Barta and Temple with polynomials for a quadratic-plus-quartic potential in a box

(a) A particle in the interval |x| < 1, with ψ = 0 on the boundary, has H = −d²/dx² + V with V = 4x² + 2x⁴ (ħ²/2m = 1). E₀ is its lowest energy. Enclose E₀.
(b) As in (a), with V = 8x² + 2x⁴.
(c) As in (a), with V = 12x² + 2x⁴.

Bounds are rounded outwards (lower ones down, upper ones up), the second level without V is rounded down, and energy variances are rounded up. Gaps and percentages come from the rounded numbers as printed.

(a) The ground state has no node, so work among even states. By symmetry all formulas are written for x > 0.

If ψ > 0 inside, Barta's inequality gives E₀ ≥ inf U, where U = Hψ/ψ.

For ψ = (1 − x²)(1 − x²/5) = 1 − 6x²/5 + x⁴/5, Hψ = 12/5 + 8x²/5 − 14x⁴/5 − 8x⁶/5 + 2x⁸/5, and
  (5 − x²)(U − 12/5) = 112x²/5 + 6x⁴ − 2x⁶ = x⁴(6 − 2x²) + 112x²/5 ≥ 0
so E₀ ≥ 12/5 = 2.4.

Without V the second level of this sector is 9π²/4 > 22. As
  V = 4x² + 2x⁴ ≥ 0
H's second level is E₁ ≥ 22 = ρ. If E₁ ≥ ρ, then (H − E₀)(H − ρ) ≥ 0, so a state of mean energy η < ρ and variance σ² gives Temple's bounds η − σ²/(ρ − η) ≤ E₀ ≤ η.

For ψ = 1 − 5x²/4 + x⁴/4, (H − 3)ψ = −1/2 + 19x²/4 − 15x⁴/4 − 3x⁶/2 + x⁸/2. Averaging over the normalized measure, ⟨xⁿ⟩ = 1/(n + 1). Then
  ‖ψ‖² = ⟨1 − 5x²/2 + 33x⁴/16 − 5x⁶/8 + x⁸/16⟩ = 1 − 5/6 + 33/80 − 5/56 + 1/144 = 313/630
  (ψ, (H − 3)ψ) = ⟨−1/2 + 43x²/8 − 157x⁴/16 + 35x⁶/8 + 23x⁸/16 − x¹⁰ + x¹²/8⟩ = −1/2 + 43/24 − 157/80 + 5/8 + 23/144 − 1/11 + 1/104 = 839/25740
  ‖(H − 3)ψ‖² = ⟨1/4 − 19x²/4 + 421x⁴/16 − 273x⁶/8 − 11x⁸/16 + 16x¹⁰ − 3x¹²/2 − 3x¹⁴/2 + x¹⁶/4⟩ = 1/4 − 19/12 + 421/80 − 39/8 − 11/144 + 16/11 − 3/26 − 1/10 + 1/68 = 101363/437580
so η = 3 + (839/25740)/(313/630) = 274427/89518 and σ² = (101363/437580)/(313/630) − (5873/89518)² < 0.462. Thus E₀ ≥ 274427/89518 − 0.462/(22 − 274427/89518) > 3.0412.

So 3.0412 ≤ E₀ ≤ 3.0657, a gap of 0.98% of the kinetic energy (2.49). Numerically (uncertified) E₀ ≈ 3.04446. On the same scale the lower bounds 2.4000 and 3.0412 miss it by 26% and 0.13%, and the upper by 0.85%.

(b) For ψ = (1 − x²)(1 − x²/5) = 1 − 6x²/5 + x⁴/5, Hψ = 12/5 + 28x²/5 − 38x⁴/5 − 4x⁶/5 + 2x⁸/5, and
  (5 − x²)(U − 12/5) = 212x²/5 + 2x⁴ − 2x⁶ = 2x⁴(1 − x²) + 212x²/5 ≥ 0
so E₀ ≥ 12/5 = 2.4.

For ψ = (1 − x²)(1 − 29x²/40 + 3x⁴/8) = 1 − 69x²/40 + 11x⁴/10 − 3x⁶/8, Hψ = 69/20 − 26x²/5 − 11x⁴/20 + 107x⁶/20 − 4x⁸/5 − 3x¹⁰/4, and
  (1 − x)(1 + x)(40 − 29x² + 15x⁴)(U − 55/16) = 1/2 + 467x²/16 − 693x⁴/4 + 4249x⁶/16 − 32x⁸ − 30x¹⁰ = x²(x² − 3/8)²[(1 − x²)(169/2 + 30x²) + 4621/32] + (195/32)(x² − 1/4)² + 61/512 + 91x²/2048 ≥ 0
so E₀ ≥ 55/16 > 3.437.

As
  V = 8x² + 2x⁴ ≥ 0
H's second level is E₁ ≥ 22 = ρ.

For ψ = 1 − 3x²/2 + x⁴/2, (H − 4)ψ = −1 + 8x² − 12x⁴ + x⁶ + x⁸. Averaging over the normalized measure, ⟨xⁿ⟩ = 1/(n + 1). Then
  ‖ψ‖² = ⟨1 − 3x² + 13x⁴/4 − 3x⁶/2 + x⁸/4⟩ = 1 − 1 + 13/20 − 3/14 + 1/36 = 146/315
  (ψ, (H − 4)ψ) = ⟨−1 + 19x²/2 − 49x⁴/2 + 23x⁶ − 13x⁸/2 − x¹⁰ + x¹²/2⟩ = −1 + 19/6 − 49/10 + 23/7 − 13/18 − 1/11 + 1/26 = −10013/45045
  ‖(H − 4)ψ‖² = ⟨1 − 16x² + 88x⁴ − 194x⁶ + 158x⁸ − 8x¹⁰ − 23x¹² + 2x¹⁴ + x¹⁶⟩ = 1 − 16/3 + 88/5 − 194/7 + 158/9 − 8/11 − 23/13 + 2/15 + 1/17 = 615361/765765
so η = 4 + (−10013/45045)/(146/315) = 73499/20878 and σ² = (615361/765765)/(146/315) − (10013/20878)² < 1.51. Thus E₀ ≥ 73499/20878 − 1.51/(22 − 73499/20878) > 3.438.

So 3.438 ≤ E₀ ≤ 3.521, a gap of 3.3% of the kinetic energy (2.55). Numerically (uncertified) E₀ ≈ 3.5082. On the same scale the lower bounds 2.400, 3.437 and 3.438 miss it by 43%, 2.8% and 2.8%, and the upper by 0.50%.

(c) For ψ = (1 − x²)(1 − x²/5) = 1 − 6x²/5 + x⁴/5, Hψ = 12/5 + 48x²/5 − 62x⁴/5 + 2x⁸/5, and
  (5 − x²)(U − 12/5) = 312x²/5 − 2x⁴ − 2x⁶ = x²(1 − x²)(4 + 2x²) + 292x²/5 ≥ 0
so E₀ ≥ 12/5 = 2.4.

For ψ = (1 − x²)(1 − 9x²/10 + x⁴/2) = 1 − 19x²/10 + 7x⁴/5 − x⁶/2, Hψ = 19/5 − 24x²/5 − 29x⁴/5 + 13x⁶ − 16x⁸/5 − x¹⁰, and
  (1 − x)(1 + x)(10 − 9x² + 5x⁴)(U − 19/5) = 121x²/5 − 556x⁴/5 + 149x⁶ − 32x⁸ − 10x¹⁰ = x²(x² − 1/2)²[(1 − x²)(52 + 10x²) + 83/2] + 16x²(x² − 9/40)² + 3x²/200 ≥ 0
so E₀ ≥ 19/5 = 3.8.

As
  V = 12x² + 2x⁴ ≥ 0
H's second level is E₁ ≥ 22 = ρ.

For ψ = 1 − 3x²/2 + x⁴/2, (H − 4)ψ = −1 + 12x² − 18x⁴ + 3x⁶ + x⁸. Averaging over the normalized measure, ⟨xⁿ⟩ = 1/(n + 1). Then
  ‖ψ‖² = ⟨1 − 3x² + 13x⁴/4 − 3x⁶/2 + x⁸/4⟩ = 1 − 1 + 13/20 − 3/14 + 1/36 = 146/315
  (ψ, (H − 4)ψ) = ⟨−1 + 27x²/2 − 73x⁴/2 + 36x⁶ − 25x⁸/2 + x¹²/2⟩ = −1 + 9/2 − 73/10 + 36/7 − 25/18 + 1/26 = −31/4095
  ‖(H − 4)ψ‖² = ⟨1 − 24x² + 180x⁴ − 438x⁶ + 394x⁸ − 84x¹⁰ − 27x¹² + 6x¹⁴ + x¹⁶⟩ = 1 − 8 + 36 − 438/7 + 394/9 − 84/11 − 27/13 + 2/5 + 1/17 = 728921/765765
so η = 4 + (−31/4095)/(146/315) = 7561/1898 and σ² = (728921/765765)/(146/315) − (31/1898)² < 2.06. Thus E₀ ≥ 7561/1898 − 2.06/(22 − 7561/1898) > 3.869.

So 3.869 ≤ E₀ ≤ 3.984, a gap of 4.4% of the kinetic energy (2.62). Numerically (uncertified) E₀ ≈ 3.9432. On the same scale the lower bounds 2.400, 3.800 and 3.869 miss it by 59%, 5.5% and 2.8%, and the upper by 1.6%.